Ground state of 3 logarithmic charges on the interval (−2, 3) beside 3 fixed charges

3 classical unit charges move on the interval (−2, 3), with the pair energy −ln|x − x′|. Each also has the energy U(x) = −(3/2) ln|x + 2| − 3 ln|x| − ln|x − 3|, from a charge 3/2 fixed at −2, a charge 3 fixed at 0 and a charge 1 fixed at 3. Find the lowest energy E₀, and how many charges lie on each side of 0.

Bounds, including the cost of any other n, are rounded outwards (lower ones down, upper ones up). Gaps come from the printed bounds.

With the order fixed, and the number n of charges left of 0, every term is convex, so the energy lies above its tangent plane and a stationary point is that sector's minimum. Following Stieltjes, let y = Π(x − x_i). The force on x_i from the other mobile charges is y″/(2y′), and must equal U′ = −(3/2)/(x + 2) − 3/x − 1/(x − 3). So (x³ − x² − 6x)y″ + (11x² − 11x − 36)y′ vanishes at all 3 zeros of y, and is a multiple of y. The leading power fixes the factor as 39x + λ, with λ still free.

Moving 39xy to the left leaves a tridiagonal eigenvalue problem for λ:
1 ↦ −39x
x ↦ −28x² − 11x − 36
x² ↦ −15x³ − 24x² − 84x
x³ ↦ −39x³ − 144x²
The leading minors of λ minus this matrix, by the three-term recursion, are
λ
λ² + 11λ − 1404
λ³ + 35λ² − 3492λ − 33696
λ⁴ + 74λ³ − 4287λ² − 193644λ + 1718496

The last has 4 real roots. Each gives a y with a different n, as isolating its zeros in interval arithmetic shows, so every sector is covered. Σx and E use the unrounded zeros.
λ | Σx | zeros | n | E, at least
−95.692 | −3.779 | −1.72, −1.292, −0.768 | 3 | −2.2803
−41.687 | −0.179 | −1.63, −1.061, 2.512 | 2 | −9.4282
7.743 | 3.116 | −1.466, 1.914, 2.668 | 1 | −12.287216
55.636 | 6.309 | 1.384, 2.18, 2.745 | 0 | −11.0761
Each sector attains its E, so −12.287216 ≤ E₀ ≤ −12.287215, with n = 1. Any other n costs at least 1.2 more. For n = 1, y ≈ x³ − 3.116x² − 1.610x + 7.486.

Cluster bounds, for comparison. Averaging over all subsets of m charges, E is 6/(m(m − 1)) times the mean energy of a subset in the weaker field tU, with t = (m − 1)/2. The same equation gives a subset's minimum. The last column is the gap per pair, relative to the unit coupling.
m | t | best positions | minimum | factor | lower bound | gap
2 | 1/2 | −1.461, 2.508 | −4.38533 | 3 | −13.156 | 29%